Raising a lower bound with batches of operators: 5 electrons in 6 orbitals of the radical cation of thiazole

C₃H₃NS⁺, the radical cation of thiazole (SMILES c1cscn1, with its heavy atoms numbered from the left). Bond lengths in Å: C1–C2 1.39; C1–H6, C2–H7 1.08. We keep 5 electrons in 6 localized ROHF/6-31G orbitals of the doublet, and freeze the other 38. Filled in the mean field: 1 = σ(C2–H7), 2 = σ(C1–H6). Half filled: 3 = p(C1) + p(C2) − p(C4). Empty: 4 = π*(C1–C2), 5 = σ*(C2–H7), 6 = σ*(C1–H6).

Let a_p and b_p remove an up and a down electron from orbital p, and E_pq = a_p†a_q + b_p†b_q. Then H = Σ h_pq E_pq + ½ Σ (pq|rs) (E_pq E_rs − δ_qr E_ps) is defined by these rounded integrals, with h_pq = h_qp and (pq|rs) = (qp|rs) = (rs|pq). Any others are set to zero. That can drop small repulsion integrals, apart from their mean field, which we add to h. With that and the rounding, this H is only a model of the active space. Energies are in millihartree.
h11 = −2498, h22 = −2486, h33 = −1926, h44 = −1827, h55 = −1538, h66 = −1516, h12 = −11, h15 = −129, h16 = 2, h23 = 5, h24 = −5, h25 = −1, h26 = −134, h34 = −11, h35 = 1, h45 = −4, h46 = 10, h56 = −34
(11|11) = 705, (11|22) = 240, (11|33) = 331, (11|44) = 375, (11|55) = 650, (11|66) = 230, (22|22) = 711, (22|33) = 328, (22|44) = 390, (22|55) = 231, (22|66) = 653, (33|33) = 362, (33|44) = 386, (33|55) = 314, (33|66) = 311, (44|44) = 448, (44|55) = 355, (44|66) = 368, (55|55) = 661, (55|66) = 222, (66|66) = 662
(13|13) = 17, (14|14) = 25, (15|15) = 157, (23|23) = 16, (24|24) = 27, (26|26) = 159, (34|34) = 107, (35|35) = 9, (36|36) = 9, (45|45) = 15, (46|46) = 16
(11|15) = 17, (11|16) = −14, (11|25) = 8, (11|26) = 28, (11|34) = −102, (11|56) = −7, (22|12) = −5, (22|15) = 27, (22|16) = 6, (22|23) = −5, (22|24) = 5, (22|25) = −14, (22|26) = 20, (22|34) = 109, (22|56) = −7, (33|15) = 62, (33|26) = 62, (33|56) = −4, (44|15) = 78, (44|26) = 83, (44|34) = 11, (44|56) = −6, (55|15) = −29, (55|16) = −12, (55|25) = 9, (55|26) = 27, (55|34) = −93, (55|56) = −6, (66|12) = −4, (66|15) = 26, (66|16) = 8, (66|23) = −5, (66|25) = −11, (66|26) = −25, (66|34) = 100, (66|56) = −6
(13|14) = −20, (13|35) = 11, (13|45) = −13, (14|24) = −5, (14|35) = −13, (14|45) = 17, (15|26) = 11, (15|34) = −32, (15|56) = −4, (16|34) = 5, (23|24) = 20, (23|36) = 11, (23|46) = 14, (24|36) = 14, (24|46) = 19, (25|34) = −6, (26|34) = 34, (26|56) = −4, (35|45) = −11, (36|46) = 12

E₀ is the lowest energy of this finite-basis H for 5 electrons with total spin 1/2. ⟨H⟩ is linear in the moments γ_pq = ⟨E_pq⟩ and Γ(pq|rs) = ⟨E_pq E_rs⟩ − δ_qr γ_ps, the spin-free one- and two-electron reduced density matrices (RDMs). As H is real, we can take the state to be real, with γ_pq = γ_qp and Γ(pq|rs) = Γ(rs|pq) = Γ(qp|sr). Minimizing ⟨H⟩ over all values of the moments that meet a chosen set of necessary conditions is a semidefinite program, and gives a lower bound (the variational 2-RDM method, or bootstrap).

Our operators are the excitations E_pq, the triplet excitations M_pq = √6 b_p†a_q, the singlet pairs S_pq = b_q a_p + b_p a_q, the triplet pairs T_pq = √6 a_q a_p, the hole pairs S† and T†, and c_p = √2 a_p and c†. The square roots only clear fractions. Averaging a state over all directions of its spin leaves γ and Γ unchanged, so we always do so, for trial states too. Then γ and Γ determine the averages of our operators' products.

The N-representability conditions that we impose are:
- Sum rules, two for the number of electrons and one for the total spin: Σ γ_pp = 5, Σ_r Γ(pq|rr) = 4γ_pq and Σ Γ(pq|qp) = −4.
- Box bounds: 0 ≤ γ_pp ≤ 2, 0 ≤ Γ(pp|qq) ≤ 4, and any other γ is within ±1 and Γ within ±2.
- ⟨A†A⟩ ≥ 0 for each single operator A above.
- The square O†O has ⟨O†O⟩ ≥ 0 for every real combination O of the operators in a chosen basis, so that their moment matrix ⟨A†B⟩ is positive semidefinite. It has a block for each type of operator, and the constant 1 counts as type E. Complete blocks give the P (S, T), Q (S†, T†) and G (E, M) conditions.

This H is small enough to diagonalize, so we do that first. To make a trial state, we take the main kets of the exact lowest state, and optimize and round their amplitudes. This trial state, which we don't normalize, gives an upper bound. In its kets, pq creates the singlet pair a_p†b_q† + a_q†b_p†, pp creates a_p†b_p†, and a lone p creates a_p†.
ψ = 200|11 22 3⟩ − 17|11 66 3⟩ − 17|22 55 3⟩ − 5|11 26 4⟩ + 5|15 22 4⟩ − 4|11 44 3⟩ − 3|11 24 6⟩ + 3|11 33 4⟩ + 3|14 22 5⟩ − 3|22 33 4⟩ − 3|22 44 3⟩ + 2|11 36 2⟩ + 2|22 35 1⟩ + |55 66 3⟩
Its energy is U ≈ −8264.444, and its correlation energy, counted from its first ket, is 31. The orbitals hold 1.98, 1.98, 1.00, 0.00, 0.02 and 0.02 electrons. By the gap we mean U minus the lower bound, and by a gain or loss a rise or fall of the lower bound. We also solve with complete blocks beforehand, and use that bound and E₀ to judge our progress and decide when to stop.

We start from the 100 operators that come nearest to annihilating ψ, and add 6 by a quick search that, after each solve, takes the candidate with the highest estimated gain per operator. That gives this basis:
Block E: all but the constant, E11, E22, E31, E32, E33, E41, E42, E51, E52, E53, E61 and E63
Block M: all but M31, M32, M41, M43, M51, M52, M53, M61, M62 and M63
Block S: all but S12, S13, S22 and S23
Block S†: all but S34†, S35†, S36†, S44†, S46†, S55†, S56† and S66†
Block T: all but T12, T13 and T23
Block T†: all but T34†, T35†, T36†, T45†, T46† and T56†
Block c: c4, c5, c6
Block c†: c1†, c2†
The bound is then −8392.9.

For a large molecule, one solve for each operator is too slow, so here we add batches of up to 7. A candidate is an operator or small group that would give its block a negative eigenvalue at the minimizer, and its square is that of the lowest eigenvector. In each round we shortlist up to 80 candidates, by cheap estimates that use ψ. Choices are made before rounding, and ties or very near ties are broken arbitrarily. Gains, losses and computed bounds follow from the rounded gaps, so a very small gain or loss shows as zero. Moments, matrix entries, weights and other diagnostics are each rounded from unrounded values, so they can disagree in the last digits, or show as zero when small. Numbers are computed in floating point unless they are called proved. Proved bounds are rounded outwards, and the windows between them come from the printed numbers, as do percentages. By the minimizer we mean the optimal moments, taken near their analytic centre if they aren't unique.

If a square averages to −v at the minimizer, forcing it up to zero should raise the bound by about kv²/2, where k is its stiffness. A new operator often gains more than that, since it allows other squares too. One extra solve gives the stiffness of every square: 1/k = gᵀ(∇²Φ)⁻¹g, where g is the gradient of that average with respect to the independent moments, and Φ = −μ Σ log det is the interior-point solver's barrier, summed over the blocks and scalar inequalities, at the central path's point with μ = gap/200.

Candidates can overlap, if they push the minimizer the same way. With C_ij = g_iᵀ(∇²Φ)⁻¹g_j, the overlap of two is C_ij/√(C_ii C_jj), and a batch's joint estimate is the maximum of w·v − wᵀCw/2 over weights w ≥ 0. We fill batches in several ways: by violation per operator, by estimate per operator, by whatever adds most to the joint estimate per operator, and by estimate within each of the two most promising blocks, if that gives a full batch that is new. To offset the factors √6, we divide the violations in blocks M, T and T† by 3 before comparing them. We then solve again for each batch and keep the best. The gains of single candidates and pairs are shown only for comparison, and the pairs are mostly those with the lowest and highest overlaps.

The dual solution is a certificate: it writes ⟨H⟩ as the bound plus nonnegative terms, such as weighted squares. A term's slack is its value in ψ, so the slacks add up to the gap and show where the bound, or ψ, falls short. In a tight certificate, an operator's square can therefore have a large weight only if the operator nearly annihilates ψ. A certificate's split into squares isn't unique, so squares that we quote in different places can come from different splits.

Round 1. The gap is 128.5.
Terms with most slack, taking at most one from each block: the square of E26 + 0.34 E62 + 0.24 E15 − 0.22 E66 + … with weight 216 has 30; the square of M36 + 0.53 M23 − 0.36 M42 + 0.27 M24 + … with weight 38 has 27; the square of S55 + 0.34 S11 − 0.32 S34 + 0.19 S44 + … with weight 109 has 27.
The candidates in any of the batches:
add | lowest eigenvector of the enlarged matrix | eigenvalue −v | eigenvector's square in ψ | k | kv²/2 | gain
E32 | 0.7 E24 + 0.6 E36 + 0.4 E32 + 0.2 E13 + … | −0.15 | 0.12 | 86 | 1.0 | 6.0
E42 | 0.8 E36 + 0.5 E42 + 0.3 E23 + 0.1 E24 + … | −0.61 | 0.41 | 47 | 8.7 | 14.3
E51 | 0.7 E15 − 0.5 E34 + 0.3 E51 + 0.3 E26 + … | −0.16 | 0.17 | 620 | 7.9 | 10.8
E63 | 0.8 E24 + 0.6 E63 + 0.2 E23 + 0.04 E36 + … | −0.83 | 0.35 | 30 | 10 | 13.1
M43 | 0.8 M26 − 0.5 M43 − 0.2 M33 − 0.1 M15 + … | −1.3 | 0.88 | 9.2 | 7.8 | 9.3
M62 | 0.8 M34 + 0.4 M26 − 0.4 M62 − 0.04 M44 + … | −1.2 | 0.81 | 13 | 9.4 | 18.6
M63 | 0.9 M24 − 0.4 M63 + 0.2 M36 − 0.2 M42 + … | −0.42 | 0.48 | 110 | 10 | 13.4
S13 | 0.6 S35 − 0.6 S45 + 0.5 S13 − 0.08 S14 + … | −0.30 | 0.17 | 140 | 6.3 | 11.4
S22 | 0.8 S66 + 0.4 S34 + 0.3 S22 + 0.3 S44 + … | −0.51 | 0.29 | 160 | 21 | 28.0
S23 | 0.8 S46 + 0.6 S23 + 0.2 S36 + 0.05 S24 + … | −0.92 | 0.31 | 39 | 17 | 19.8
S34† | 0.8 S22† + 0.5 S34† − 0.4 S11† + 0.05 S12† + … | −0.39 | 0.21 | 87 | 6.6 | 12.7
S35† | 0.9 S13† + 0.3 S35† − 0.2 S14† − 0.2 S45† + … | −0.11 | 0.16 | 260 | 1.6 | 3.8
S36† | 0.9 S23† + 0.3 S36† + 0.3 S24† + 0.06 S13† + … | −0.12 | 0.12 | 240 | 1.7 | 3.5
S44† | 0.7 S22† + 0.7 S11† + 0.2 S44† + 0.07 S33† + … | −0.094 | 0.10 | 460 | 2.0 | 4.7
S46† | 0.9 S23† + 0.5 S46† + 0.1 S24† + … | −0.59 | 0.39 | 50 | 8.7 | 14.4
S55† | S11† + 0.2 S55† − 0.2 S15† + … | −0.23 | 0.10 | 750 | 20 | 24.0
S66† | S22† + 0.3 S66† + 0.08 S33† − 0.05 S11† + … | −0.36 | 0.19 | 420 | 27 | 27.3
Some pairs of them:
one | other | overlap | gain from both
E42 | E63 | 0.93 | 21.8
E63 | M43 | 0.96 | 13.4
S23 | S46† | 0.96 | 20.5
S35† | S36† | −0.46 | 10.5
The batches:
filled by | candidates | sum of estimates | joint estimate | gain
most violated | S23; E63; E42; S46†; S22; M43; M62 | 82.6 | 50 | 55.5
highest estimates | S66†; S22; S55†; S23; E63; M63; M62 | 114.4 | 70 | 81.0
best joint estimate | S66†; S55†; S23; S34†; E51; S13; E32 | 85.8 | 91 | 92.9
block S† only | S66†; S55†; S46†; S34†; S44†; S35†; S36† | 67.6 | 73 | 84.3
We keep E32, E51, S13, S23, S34†, S55† and S66†.

Round 2. The gap is 35.6.
Slack in each block or other part of the certificate, leaving out any that rounds to zero: E 9.3, M 4.3, S 10.3, S† 7.8, T 0.9, T† 3.0.
Terms with most slack: the square of E26 − 0.36 E66 + 0.33 E15 − 0.3 E34 + … with weight 157 has 5; the square of S22† + 0.17 S66† + 0.15 S26† + 0.1 S34† + … with weight 115 has 3.9.
The off-diagonal moments that lower the minimizer's energy most, relative to ψ, are Γ(26|26) = −0.31 (−0.17 in ψ; coefficient 159 in ⟨H⟩, counting every term with this moment), γ26 = 0.05 (−0.01 in ψ; coefficient −268 in ⟨H⟩), Γ(15|15) = −0.27 (−0.17 in ψ; coefficient 157 in ⟨H⟩) and Γ(11|34) = 0.06 (0.00 in ψ; coefficient −204 in ⟨H⟩).
The candidates in any of the batches:
add | eigenvector | −v | in ψ | k | kv²/2 | gain
1 | 0.9 E26 + 0.2 E34 + 0.2 E62 − 0.06 + … | −0.0032 | 0.019 | 17000 | 0.1 | 0.4
E11, E22 | 0.5 E11 − 0.5 E22 − 0.5 E34 − 0.4 E66 + … | −0.12 | 0.010 | 890 | 6.4 | 18.6
E41 | 0.7 E14 + 0.4 E13 − 0.3 E24 + 0.1 E41 + … | −0.016 | 0.020 | 2100 | 0.3 | 0.6
E42 | 0.6 E24 + 0.6 E36 − 0.4 E46 + 0.1 E42 + … | −0.017 | 0.029 | 1500 | 0.2 | 1.0
E53 | 0.7 E13 + 0.6 E14 + 0.2 E24 + 0.1 E53 + … | −0.014 | 0.020 | 620 | 0.1 | 0.2
E63 | 0.8 E23 − 0.5 E14 − 0.3 E13 + 0.2 E63 + … | −0.013 | 0.033 | 490 | <0.1 | 0.1
M31 | 0.8 M24 − 0.4 M23 − 0.4 M14 − 0.06 M31 + … | −0.012 | 0.045 | 920 | 0.1 | 0.1
M41 | 0.7 M14 − 0.5 M24 + 0.3 M23 − 0.1 M41 + … | −0.058 | 0.082 | 200 | 0.3 | 0.9
M63 | 0.8 M24 − 0.3 M23 + 0.3 M36 − 0.06 M63 + … | −0.0076 | 0.038 | 2000 | 0.1 | 0.2
S12 | 0.6 S44 − 0.5 S34 + 0.4 S33 − 0.1 S12 + … | −0.025 | 0.044 | 25 | <0.1 | 0.3
S22 | 0.8 S66 + 0.5 S44 + 0.2 S22 − 0.2 S26 + … | −0.13 | 0.049 | 770 | 6.5 | 10.9
S36† | 0.9 S23† + 0.4 S24† + 0.2 S36† + 0.03 S11† + … | −0.028 | 0.036 | 630 | 0.2 | 0.7
S44† | 0.7 S11† + 0.6 S22† − 0.3 S12† + 0.1 S44† + … | −0.078 | 0.072 | 590 | 1.8 | 3.8
S46† | 0.8 S23† + 0.6 S24† + 0.09 S46† − 0.08 S22† + … | −0.014 | 0.020 | 4500 | 0.4 | 0.6
Some pairs of them:
one | other | overlap | gain from both
E11, E22 | M41 | 0.14 | 19.0
E63 | S36† | 0.67 | 0.8
M41 | S44† | 0.53 | 4.1
M63 | S36† | −0.27 | 1.3
The batches:
filled by | candidates | sum of estimates | joint estimate | gain
most violated | S22; S44†; E11, E22; S36†; S12; M41 | 15.2 | 11 | 27.5
highest estimates | S22; E11, E22; S44†; S46†; M41; E41 | 15.7 | 11 | 27.2
best joint estimate | S22; E11, E22; 1; M31; M63; S44† | 15.0 | 13 | 27.1
block E only | E11, E22; E41; E42; 1; E53; E63 | 7.1 | 7.8 | 23.0
We keep E11, E22, M41, S12, S22, S36† and S44†. The sum E11 + E55 counts the electrons in σ(C2–H7) and σ*(C2–H7) together, and that number fluctuates much less than its parts: its variance is 0.0018 in ψ, against 0.031 for E11 alone. The new certificate has E11 in the square of E34 + 0.83 E22 − 0.83 E11 − 0.62 E55 + …, with weight 98.

Round 3. The gap is 8.07.
The candidates in any of the batches:
add | eigenvector | −v | in ψ | k | kv²/2 | gain
E31 | 0.7 E35 − 0.6 E14 − 0.3 E13 + 0.1 E31 + … | −0.0031 | 0.013 | 4600 | 0.02 | 0.05
E33 | 0.6 E33 − 0.3 E21 − 0.3 E12 + 0.3 E44 + … | −0.0039 | 0.0080 | 2300 | 0.02 | 0.05
E41 | 0.5 E36 − 0.5 E14 − 0.4 E64 − 0.04 E41 + … | −0.0017 | 0.0068 | 4700 | 0.01 | 0.03
E52 | 0.6 E34 + 0.4 E22 − 0.4 E11 − 0.04 E52 + … | −0.0026 | 0.0054 | 14000 | 0.05 | 0.22
E53 | 0.9 E13 + 0.3 E24 − 0.2 E23 + 0.1 E53 + … | −0.022 | 0.026 | 1400 | 0.34 | 0.53
E61 | 0.6 E34 + 0.4 E25 + 0.4 E22 + 0.03 E61 + … | −0.0016 | 0.0050 | 13000 | 0.02 | 0.11
E63 | 0.9 E23 − 0.5 E14 + 0.1 E63 + 0.07 E24 + … | −0.0094 | 0.015 | 3300 | 0.15 | 0.26
M51 | M15 − 0.2 M34 − 0.1 M44 − 0.09 M51 + … | −0.020 | 0.020 | 1400 | 0.28 | 0.63
M62 | 0.9 M26 + 0.3 M34 + 0.2 M66 − 0.09 M62 + … | −0.011 | 0.010 | 1900 | 0.11 | 0.38
S35† | S13† − 0.2 S23† + 0.1 S35† − 0.1 S14† + … | −0.019 | 0.023 | 1600 | 0.29 | 0.36
S46† | 0.9 S23† + 0.3 S24† − 0.1 S22† + 0.04 S46† + … | −0.0024 | 0.014 | 15000 | 0.04 | 0.07
Some pairs of them:
one | other | overlap | gain from both
E31 | M62 | 0.10 | 0.43
E33 | S46† | −0.10 | 0.13
E52 | E61 | 0.78 | 0.31
E53 | S35† | 0.76 | 0.55
The batches:
filled by | candidates | sum of estimates | joint estimate | gain
most violated | E53; S35†; E63; M51; E33; M62; E31 | 1.21 | 0.58 | 1.49
highest estimates | E53; S35†; M51; E63; M62; E52; S46† | 1.26 | 0.58 | 1.58
best joint estimate | E53; E63; M62; S35†; E33; S46†; M51 | 1.23 | 0.59 | 1.46
block E only | E53; E63; E52; E31; E33; E61; E41 | 0.61 | 0.53 | 1.50
We keep E52, E53, E63, M51, M62, S35† and S46†.

Round 4. The gap is 6.49.
Terms with most slack: the square of S45 − 0.93 S46 − 0.53 S35 − 0.53 S24 + … with weight 45 has 0.7; the square of E26 − 0.76 E15 + 0.4 E22 − 0.4 E11 + … with weight 131 has 0.6.
The candidates in any of the batches:
add | eigenvector | −v | in ψ | k | kv²/2 | gain
E31 | 0.8 E14 − 0.4 E35 + 0.3 E13 − 0.06 E31 + … | −0.0022 | 0.0066 | 7700 | 0.02 | 0.04
E33 | 0.7 E33 − 0.3 E21 − 0.3 E12 + 0.3 E44 + … | −0.0027 | 0.0071 | 3400 | 0.01 | 0.03
E41 | 0.7 E14 − 0.6 E24 − 0.4 E36 + 0.04 E41 + … | −0.0034 | 0.0093 | 11000 | 0.06 | 0.08
E42 | 0.8 E24 − 0.4 E14 + 0.3 E23 + 0.04 E42 + … | −0.0037 | 0.0080 | 17000 | 0.12 | 0.17
E61 | 0.8 E34 + 0.4 E15 + 0.2 E65 + 0.03 E61 + … | −0.0014 | 0.0080 | 13000 | 0.01 | 0.08
M31, M53, M63 | 0.8 M14 + 0.4 M24 − 0.2 M23 + 0.2 M13 + … | −0.0086 | 0.0074 | 1700 | 0.06 | 0.13
M32 | 0.9 M24 − 0.3 M23 + 0.2 M36 − 0.03 M32 + … | −0.0032 | 0.0083 | 2100 | 0.01 | 0.03
M43 | 0.7 M15 − 0.7 M26 − 0.2 M34 + 0.05 M43 + … | −0.0079 | 0.0037 | 6800 | 0.21 | 0.44
M52 | 0.7 M26 − 0.5 M22 + 0.4 M55 − 0.013 M52 + … | −0.00091 | 0.0046 | 7500 | <0.01 | 0.03
M61 | 0.9 M15 − 0.3 M34 − 0.2 M26 − 0.013 M61 + … | −0.00093 | 0.0045 | 14000 | 0.01 | 0.03
S56† | 0.7 S11† + 0.5 S12† + 0.4 S22† + 0.03 S56† + … | −0.0019 | 0.0033 | 3500 | 0.01 | 0.05
Some pairs of them:
one | other | overlap | gain from both
E41 | E42 | 0.54 | 0.34
E42 | M43 | 0.04 | 0.60
E61 | M61 | 0.35 | 0.11
M31, M53, M63 | M43 | −0.14 | 0.70
The batches:
filled by | candidates | sum of estimates | joint estimate | gain
most violated | E42; E41; E33; M43; E31; S56†; E61 | 0.44 | 0.36 | 1.15
highest estimates | M43; E42; E41; M31, M53, M63; E31 | 0.47 | 0.45 | 1.07
best joint estimate | M43; E42; M31, M53, M63; E31; M32 | 0.42 | 0.46 | 0.93
block M only | M43; M31, M53, M63; M32; M61; M52 | 0.29 | 0.33 | 0.91
We keep E31, E33, E41, E42, E61, M43 and S56†. The new certificate has E41 in the square of E14 − 0.46 E24 − 0.38 E35 + 0.05 E41 + …, with weight 63, and its cross terms with E41 supply 6.0 of the coefficient 25 of Γ(14|14) in ⟨H⟩.

With 28 operators added, the bound is −8269.78 and the gap is 5.34. We stop here, because little is left to gain in this way.

Gains from completing one block: E → 0.00; M → 0.10; T → 0.04; T† → 0.00.
Completing every block, which gives all of P, Q and G, would leave a gap of 5.22. Adding the T1 and T2 conditions as well, ⟨O†O + OO†⟩ ≥ 0 for every cubic O, would leave 0.821.

The sum-of-squares certificate for the conditions that we chose, rounded to rational numbers and verified in exact arithmetic, proves E₀ ≥ −8269.79. These are some of its main squares:
weight | operator | slack
407 | E26 + 0.1 E34 + 0.09 E62 − 0.07 E25 + … | 0.4
395 | E15 − 0.11 E34 + 0.09 E51 − 0.06 E66 + … | 0.3
100 | E22 − 0.99 E11 + 0.95 E34 − 0.93 E55 + … | 0.4
80 | M15 + 0.16 M11 − 0.14 M34 + 0.11 M55 + … | 0.3
75 | M26 + 0.16 M22 + 0.15 M34 + 0.12 M66 + … | 0.2
70 | S22† − 0.15 S26† + 0.09 S66† + 0.06 S34† + … | 0.2
To see why E26 and E62 go together, note that E26|11 66 3⟩ = E62|11 22 3⟩. These kets have amplitudes −17 and 200 in ψ, so they cancel in E26 + 0.085 E62. Its square averages to 0.0013 in ψ, against 0.016 for E26 alone.
Note that E15|22 55 3⟩ = E51|11 22 3⟩. These kets have amplitudes −17 and 200 in ψ, so they cancel in E15 + 0.085 E51. Its square averages to 0.0013 in ψ, against 0.016 for E15 alone.
Note that E22|11 22 3⟩ = E11|11 22 3⟩. So this ket of ψ is annihilated by E22 − E11. Its square averages to 0.063 in ψ, against 4.0 for E22 alone.

With the trial state, we have proved −8269.79 ≤ E₀ ≤ −8264.44, a window of 5.35, or 17% of ψ's correlation energy. Our earlier diagonalization gave E₀ ≈ −8265.06, so the lower bound is off by 4.73 and the upper by 0.62.